Moment hierarchy for the spin-1/2 Heisenberg model on the J₁–J₂ pyrochlore lattice, J = (1, 0.2)

Spins 1/2 sit on the infinite J₁–J₂ pyrochlore lattice. Its 3D cell has four sites (A1 to A4), and A2(0,0,1) is A2 shifted by (0,0,1) cells. Each cell's 36 bonds form two symmetry classes:
class 1, J₁ = 1: A1–A2, A1–A2(0,0,1), A1–A3, A1–A3(1,0,0), A1–A4, A1–A4(0,1,0), A2–A3(1,0,0), A2–A3(0,0,−1), A2–A4(0,1,0), A2–A4(0,0,−1), A3–A4, A3–A4(−1,1,0) (first neighbours, making a connected net)
class 2, J₂ = 0.2: A1–A2(−1,0,0), A1–A2(0,−1,0), A1–A2(1,0,1), A1–A2(0,1,1), A1–A3(0,1,0), A1–A3(0,0,−1), A1–A3(1,−1,0), A1–A3(1,0,1), A1–A4(1,0,0), A1–A4(0,0,−1), A1–A4(−1,1,0), A1–A4(0,1,1), A2–A3, A2–A3(0,1,0), A2–A3(1,0,−1), A2–A3(1,−1,−1), A2–A4, A2–A4(1,0,0), A2–A4(0,1,−1), A2–A4(−1,1,−1), A3–A4(−1,0,0), A3–A4(0,1,0), A3–A4(−1,0,−1), A3–A4(0,1,1) (second neighbours, making a connected net)
H = Σ J Sᵢ·Sⱼ counts each bond once, with ħ = 1. Bound the ground-state energy per site, e.

Bounds and proved ranges are rounded outwards (lower ends down, upper ends up), and a tiny safety margin can shift even round values. Gaps and percentages come from the printed numbers.

Let c₁, c₂ be the means of ⟨S·S⟩ over each class. Then e = 3c₁ + 1.2 c₂. Squares give a first bound. Their four-spin terms cancel by S×S = iS, and an unbonded pair is given its extreme S·S.
Let S be A1's spin, and L₁ the sum over A2, A2(0,0,1), A3, A3(1,0,0), A4, A4(0,1,0) and L₂ the sum over A2(−1,0,0), A2(0,−1,0), A2(1,0,1), A2(0,1,1), A3(0,1,0), A3(0,0,−1), A3(1,−1,0), A3(1,0,1), A4(1,0,0), A4(0,0,−1), A4(−1,1,0), A4(0,1,1). For U = −2.28 S − 0.5 L₁ − 0.04 L₂ + iS×(L₁ + 0.08 L₂) and V = 1.14 + S·(L₁ + 0.08 L₂),
  0 ≤ U†·U + V² = 5.1984 + 7.12 S·L₁ + 0.7168 S·L₂ + L₁² + 0.16 L₁·L₂ + 0.0064 L₂².
On average S·L₁ = 6c₁, S·L₂ = 12c₂, L₁² ≤ 6 + 12c₁ + 12c₂, L₁·L₂ ≤ 12 + 12c₁ + 12c₂ and L₂² ≤ 36 + 12c₁ + 12c₂, so 56.7168 c₁ + 22.5984 c₂ ≥ −13.3488.
Multiplying by 0.05289 gives e ≥ −0.70602 + R, with the remainder R = 0.00025 c₁ + 0.00478 c₂ (rounded away from zero). Since c₁ ≥ −3/4 and c₂ ≥ −3/4, R ≥ −0.00378. So e ≥ −0.7098.

Any state bounds e from above. These repeat a unit along the given cell vectors, perhaps with commuting or disjoint gates on top, so that interval arithmetic can evaluate them on the infinite lattice.
optimized unit | repeated by | e ≤
four unentangled spins | (1,0,0) (0,1,0) (0,0,1) | −0.35 + 10⁻⁶
four spins with 36 commuting gates exp(−iθSᶻSᶻ), one a bond, in local axes | (1,0,0) (0,1,0) (0,0,1) | −0.4929
one 16-site cluster | (1,1,1) (1,0,2) (1,−1,−1) | −0.4643
one 16-site cluster joined by four 4-site gates | (1,1,1) (1,−1,1) (1,−1,−1) | −0.5114

The matrix ⟨P†Q⟩ over any list of operators is positive semidefinite in every state. A ground state averaged over symmetries keeps its energy, so entries can be equated under translations and 48 point operations, and many vanish or coincide by spin symmetries and time reversal. Optimizing over the remaining entries, or moments, is a semidefinite program, whose dual certificate is verified in interval arithmetic. The list is centred on A1, with 1 included, and reach is the sum of an operator's sites' distances from the centre, in bonds. For example, with A1, A2, A2(−1,0,0) as sites 0 to 2, the matrix's real part, summed over components, includes
P \ Q | S₀ | S₁ | S₂ | iS₀×S₁ | iS₀×S₂
S₀ | 3/4 | c₁ | c₂ | −c₁ | −c₂
S₁ | c₁ | 3/4 | ⟨S₁·S₂⟩ | c₁ | 0
S₂ | c₂ | ⟨S₁·S₂⟩ | 3/4 | 0 | c₂
iS₀×S₁ | −c₁ | c₁ | 0 | 3/8 − (1/2)c₁ | (1/2)⟨S₁·S₂⟩
iS₀×S₂ | −c₂ | 0 | c₂ | (1/2)⟨S₁·S₂⟩ | 3/8 − (1/2)c₂

rung | operators added (how many) | moments | e ≥ | relative gap to −0.5114 | uncertified c₁, c₂ | seconds
1 | Sᵢ to reach 1 (19) | 10 | −1.0501 | 105% | −0.25, −0.25 | <0.1
2 | Sᵢ to reach 2 (103) | 56 | −1.0501 | 105% | −0.25, −0.25 | <0.1
3 | Sᵢ·Sⱼ on bonds to reach 3 (276) | 752 | −0.8023 | 57% | −0.20, −0.18 | 2
4 | Sᵢ×Sⱼ on bonds to reach 2 (66) | 928 | −0.5929 | 16% | −0.17, −0.07 | 3
5 | rank-2 SᵢSⱼ on bonds to reach 2 (66) | 928 | −0.5928 | 16% | −0.17, −0.07 | 4
6 | Sᵢ×Sⱼ on bonds to reach 3 (276); rank-2 SᵢSⱼ on bonds to reach 3 (276) | 2097 | −0.5866 | 15% | −0.17, −0.07 | 13
Rank 2 is the symmetric traceless part of the tensor product. The levels of a complete multipartite graph of 1 + 2 + 2 + 2 sites require 12c₁ + 6c₂ ≥ −3, but rungs 1, 2 and 3 have −4.50, −4.50 and −3.48. Rung 4 has −2.46.

Starting from rung 5's −0.5928, each group of operators is either dropped or extended by one shell, and the extensions' gains were used to choose rung 6:
operators | e ≥ if dropped | next reach (how many) | moments | e ≥ if extended
Sᵢ | −0.7028 | not run | – | –
Sᵢ·Sⱼ on bonds | −0.5928 | not run | – | –
Sᵢ×Sⱼ on bonds | −0.7028 | 3 (276) | 2097 | −0.5866
rank-2 SᵢSⱼ on bonds | −0.5929 | 3 (276) | 2097 | −0.5928
Of the extensions that were run, that of Sᵢ×Sⱼ on bonds gains most, 0.0062 or 7.6% of that rung's gap. Adding Sᵢ·Sⱼ on bonds gained 0.2478 at first, but none of that is lost by dropping them now.

Rung 6 raises the −0.7098 worked out above to −0.5866, with a separate certificate that isn't printed. So −0.5866 ≤ e ≤ −0.5114, which is 0.1614 to 0.2366 below the unentangled state's −0.35. Minimizing and maximizing a mean under rung 5 and e ≤ −0.5114 bounds it too.
symmetry-averaged mean | rung 6, uncertified | best trial state | proved range
c₁ | −0.167 | −0.150 | −0.190 to −0.112
c₂ | −0.071 | −0.050 | −0.144 to 0.047
S·S on A1–A1(1,0,0) (2 steps) | 0.305 | not run | ≥ −0.007
S·S on A1–A1(1,−1,0) (2 steps) | 0.273 | not run | ≥ −0.146

At other values of J₂, rung 5 and a state with commuting gates, its repeating unit and angles chosen afresh for each row, give these bounds, beside the rung's uncertified means:
J₂ | e ≥ | e ≤ | relative gap | c₁ | c₂ | S·S on A1–A1(1,0,0)
−0.4 | −0.7467 | −0.6077 | 23% | −0.17 | 0.10 | −0.11
−0.2 | −0.6367 | −0.5188 | 23% | −0.18 | 0.08 | −0.05
0.4 | −0.7075 | −0.5767 | 23% | −0.15 | −0.11 | 0.38
0.6 | −0.8569 | −0.6835 | 25% | −0.12 | −0.14 | 0.31
1 | −1.2397 | −0.9588 | 29% | −0.08 | −0.17 | 0.18